The Neumann gap of a polyomino of 15 squares

· · A · · ·
· B C D E F
· G H · · ·
I J K · · ·
L · M N · ·
· · · O · ·

With ∂ψ/∂n = 0 on the boundary of these 15 unit squares, the continuum −∇² has λ₁ = 0. Bound λ₂. Where does the comparison with a graph lose?

Bounds are rounded outwards (lower ones down, upper ones up). Widths come from the printed bounds.

Let m be the mean of ψ on a square. Over adjacent pairs, Σ(m − m′)² ≤ ∫|∇ψ|², and the variance within the squares is at most ∫|∇ψ|²/π². Adding the variances between and within them gives 1/λ₂ ≤ 1/a + 1/π², where a is the gap of the squares' graph Laplacian.

Dropping BG and JK leaves a tree. Join every pair of squares by its path. By Cauchy–Schwarz, 15/a is at most the largest total length of the paths through one link.

link | smaller side | sizes | each side's summed distances to it | total length
CH | ABCDEF | 6, 9 | 8, 20 | 6×9 + 9×8 + 6×20 = 246
GH | GIJL | 4, 11 | 6, 24 | 4×11 + 11×6 + 4×24 = 206
HK | KMNO | 4, 11 | 6, 24 | 4×11 + 11×6 + 4×24 = 206
GJ | IJL | 3, 12 | 3, 35 | 3×12 + 12×3 + 3×35 = 177
KM | MNO | 3, 12 | 3, 35 | 3×12 + 12×3 + 3×35 = 177
CD | DEF | 3, 12 | 3, 31 | 3×12 + 12×3 + 3×31 = 165
IJ | IL | 2, 13 | 1, 47 | 2×13 + 13×1 + 2×47 = 133
MN | NO | 2, 13 | 1, 47 | 2×13 + 13×1 + 2×47 = 133
DE | EF | 2, 13 | 1, 43 | 2×13 + 13×1 + 2×43 = 125
IL | L | 1, 14 | 0, 60 | 14 + 60 = 74
NO | O | 1, 14 | 0, 60 | 14 + 60 = 74
EF | F | 1, 14 | 0, 56 | 14 + 56 = 70
AC | A | 1, 14 | 0, 36 | 14 + 36 = 50
BC | B | 1, 14 | 0, 36 | 14 + 36 = 50

So a ≥ 5/82 and λ₂ ≥ 0.0606. The full Laplacian has the diagonal (1, 2, 4, 2, 2, 1, 3, 3, 2, 3, 3, 1, 2, 2, 1). With 0.134 taken off it, the pivots are 0.866, 1.87, 2.18, 1.41, 1.15, 0.00014, −166, 14.9, 1.87, 2.09, 2.44, 0.172, 1.41, 1.16, 0.00026. Only G's is negative, so a > 0.134 and λ₂ ≥ 0.132. From above, try a bilinear ψ with these corner values:

  ·   ·   8   7   ·   ·   ·
  ·   2   5   8  16  22  24
  ·   0   1   6  16  22  24
 −7  −5  −4  −3   ·   ·   ·
 −7  −7  −8 −11 −14   ·   ·
 −8  −8 −12 −14 −15   ·   ·
  ·   ·   · −16 −16   ·   ·

Summed from A to O, ∫|∇ψ|² = (28 + 82 + 154 + 496 + 216 + 24 + 156 + 364 + 16 + 58 + 238 + 6 + 112 + 52 + 16)/6 = 1009/3, ∫ψ² = (1774 + 184 + 976 + 5008 + 13104 + 19056 + 222 + 178 + 1528 + 1324 + 1636 + 2028 + 4612 + 6586 + 8380)/36 = 16649/9 and ∫ψ = −1. Without its mean, ψ gives λ₂ ≤ 0.182. On triangles of diameter h, Crouzeix–Raviart elements with Liu's correction, and conforming linear ones, give these lower and upper bounds:

h | edges | lower | upper | width/upper | time
1 | 104 | 0.147 | 0.183 | 20% | 6 ms
1/2 | 388 | 0.156 | 0.171 | 8.8% | 10 ms
1/4 | 1496 | 0.1607 | 0.1663 | 3.4% | 30 ms
1/8 | 5872 | 0.1623 | 0.1646 | 1.4% | 0.2 s (also bounding λ₃ to λ₆)

Test each step on an accurate normalized trial state, of energy 0.1634 (uncertified). Its Σ(m − m′)² is 0.136, which is 83% of that energy. Its means carry 98.8% of the norm, and their Rayleigh quotient on the graph is 0.138, against a ≈ 0.134. The largest jumps in m are 0.16 at CD, 0.15 at DE, 0.14 at HK and 0.13 at CH.